Counting the levels of a sum of two powers

In the continuum in three dimensions, H = −∇² + V(r) (ħ = 1, mass ½), with V(r) = r + 15√r. For E = 36, 32 and 27, limit the number N(ℓ) of levels below E with angular momentum ℓ, and the total Σ(2ℓ + 1)N(ℓ).

Limits and their constants are rounded outwards to the digits shown (lower ones down, upper ones up), before being turned into whole counts. The tables' limits and the percentages come from the printed numbers.

In t = ln r, N(ℓ) counts the levels of −d²/dt² − q below −λ², where λ = ℓ + ½ and q = r²(E − V). At E = 36, q = 36r² − 15r^(5/2) − r³, which peaks at r ≈ 2.9 and vanishes at 4.43. As q ≤ 63.58 ≤ 8.5², only ℓ ≤ 7 can count (Hardy). Each nodal interval needs its own share of ∫q₊^p dt, where q₊ = max(q, 0) (Bargmann for p = 1, otherwise Glaser–Martin–Grosse–Thirring):
∫q₊ dt ≈ 76.435, times 1/2, gives N ≤ 38.22/λ
∫q₊² dt ≈ 3291.3, times 3/16, gives N ≤ 617.2/λ³
∫q₊⁴ dt ≈ 9199600, times 945/8192, gives N ≤ 1062000/λ⁷
∫√q₊ dt ≈ 14.664, times 2/π, gives N ≤ 9.34, as V is monotonic (Calogero–Cohn)
Solvable wells in t, with y ∝ r^b, give both limits. Morse's c + A(2y − y²) has ⌈(√A − √(λ² − c))/|b| − ½⌉ levels. Pöschl and Teller's c + Ay/(1 + y)² has ⌈(√(A + b²/4) − 2√(λ² − c))/b − ½⌉ levels. A negative count means none. Interval arithmetic proves:
(a) Aimed at ℓ = 5, y = (r/2.9)^(3/2) allows q ≥ −18.06 + 81(2y − y²), so N ≥ ⌈5.500 − 2√(λ² + 18.06)/3⌉.
(b) Aimed at ℓ = 0, y = (r/2.7)^(3/2) allows q ≥ −3.63 + 59(2y − y²), so N ≥ ⌈4.620 − 2√(λ² + 3.63)/3⌉.
(c) Aimed at ℓ = 5, y = (r/2.6)⁴ allows q ≤ 18.51 + 204y/(1 + y)², so N ≤ ⌈3.106 − √(λ² − 18.51)/2⌉ for λ² > 18.51.
(d) Aimed at ℓ = 0, y = (r/2.7)^(5/4) allows q ≤ 65(2y − y²), so N ≤ ⌈5.950 − 4λ/5⌉.
The table has the three integral limits that depend on λ, which are to be rounded down, and the lettered ones, which are to be rounded up. Then come the range that all the limits prove, Calogero and Cohn's included, and the true N from a validated node count.
ℓ | p=1 | p=2 | p=4 | (a) | (b) | (c) | (d) | proved | N
0 | 76.5 | 4940 | 136000000 | 2.64 | 3.30 | none | 5.55 | 4–6 | 4
1 | 25.5 | 183 | 62200 | 2.49 | 3.003 | none | 4.75 | 4–5 | 4
2 | 15.3 | 39.6 | 1740 | 2.21 | 2.52 | none | 3.95 | 3–4 | 3
3 | 10.92 | 14.4 | 166 | 1.82 | 1.96 | none | 3.15 | 2–4 | 3
4 | 8.50 | 6.78 | 28.5 | 1.37 | 1.36 | 2.45 | 2.35 | 2–3 | 2
5 | 6.95 | 3.71 | 6.98 | 0.86 | 0.73 | 1.40 | 1.55 | 1–2 | 2
6 | 5.88 | 2.25 | 2.17 | 0.32 | 0.10 | 0.67 | 0.75 | 1 | 1
7 | 5.10 | 1.47 | 0.80 | −0.25 | −0.54 | 0.04 | −0.05 | 0 | 0
The total, 105, is bracketed by 4 + 12 + 15 + 14 + 18 + 11 + 13 = 87 and 6 + 15 + 20 + 28 + 27 + 22 + 13 = 131. For ℓ ≤ 7, Bargmann alone allows 574, and all the integrals 257. Numerically, as λ rises from ½, N drops at λ ≈ 2.14, 3.86, 5.53 and 7.17. These have Σλ ≈ 18.70 and Σλ³ ≈ 605.0, which are 49% and 98% of their Lieb–Thirring limits, 38.22 and 617.2.

At E = 32, q = 32r² − 15r^(5/2) − r³, which peaks at r ≈ 2.3 and vanishes at 3.59. As q ≤ 36.78 ≤ 6.5², only ℓ ≤ 5 can count. The integrals are about 44.270, 1102.8, 1031500 and 11.165, so N ≤ 22.14/λ, 206.8/λ³, 119000/λ⁷ and 7.11.
(a) Aimed at ℓ = 4, y = (r/2.3)^(3/2) allows q ≥ −5.39 + 42(2y − y²), so N ≥ ⌈3.820 − 2√(λ² + 5.39)/3⌉.
(b) Aimed at ℓ = 0, y = (r/2.2)^(3/2) allows q ≥ −2.29 + 35(2y − y²), so N ≥ ⌈3.444 − 2√(λ² + 2.29)/3⌉.
(c) Aimed at ℓ = 4, y = (r/2.2)⁴ allows q ≤ 13.74 + 96y/(1 + y)², so N ≤ ⌈2.000 − √(λ² − 13.74)/2⌉ for λ² > 13.74.
(d) Aimed at ℓ = 0, y = (r/2.3)^(5/4) allows q ≤ 37(2y − y²), so N ≤ ⌈4.367 − 4λ/5⌉.
ℓ | p=1 | p=2 | p=4 | (a) | (b) | (c) | (d) | proved | N
0 | 44.3 | 1660 | 15300000 | 2.23 | 2.38 | none | 3.97 | 3–4 | 3
1 | 14.8 | 61.3 | 6970 | 1.97 | 2.02 | none | 3.17 | 3–4 | 3
2 | 8.86 | 13.3 | 195 | 1.54 | 1.49 | none | 2.37 | 2–3 | 2
3 | 6.33 | 4.83 | 18.5 | 1.02 | 0.90 | none | 1.57 | 2 | 2
4 | 4.92 | 2.27 | 3.19 | 0.44 | 0.27 | 0.73 | 0.77 | 1 | 1
5 | 4.03 | 1.25 | 0.79 | −0.16 | −0.36 | −0.03 | −0.03 | 0 | 0
The total, 45, is bracketed by 3 + 9 + 10 + 14 + 9 = 45 and 4 + 12 + 15 + 14 + 9 = 54.

At E = 27, q = 27r² − 15r^(5/2) − r³, which peaks at r ≈ 1.7 and vanishes at 2.64. As q ≤ 16.6 ≤ 4.5², only ℓ ≤ 3 can count. The integrals are about 20.011, 224.97, 42851 and 7.5111, so N ≤ 10.01/λ, 42.19/λ³, 4944/λ⁷ and 4.79.
(a) Aimed at ℓ = 2, y = (r/1.7)^(3/2) allows q ≥ −2.5 + 19(2y − y²), so N ≥ ⌈2.405 − 2√(λ² + 2.5)/3⌉.
(b) Aimed at ℓ = 0, y = (r/1.6)^(3/2) allows q ≥ −0.81 + 15(2y − y²), so N ≥ ⌈2.081 − 2√(λ² + 0.81)/3⌉.
(c) Aimed at ℓ = 2, y = (r/1.5)⁴ allows q ≤ 4.22 + 60y/(1 + y)², so N ≤ ⌈1.500 − √(λ² − 4.22)/2⌉ for λ² > 4.22.
(d) Aimed at ℓ = 0, y = (r/1.6)^(5/4) allows q ≤ 17(2y − y²), so N ≤ ⌈2.799 − 4λ/5⌉.
ℓ | p=1 | p=2 | p=4 | (a) | (b) | (c) | (d) | proved | N
0 | 20.1 | 338 | 633000 | 1.29 | 1.39 | none | 2.40 | 2–3 | 2
1 | 6.68 | 12.6 | 290 | 0.95 | 0.91 | none | 1.60 | 1–2 | 2
2 | 4.01 | 2.71 | 8.11 | 0.43 | 0.30 | 0.79 | 0.80 | 1 | 1
3 | 2.86 | 0.99 | 0.77 | −0.16 | −0.33 | 0.09 | −0.001 | 0 | 0
The total, 13, is bracketed by 2 + 3 + 5 = 10 and 3 + 6 + 5 = 14.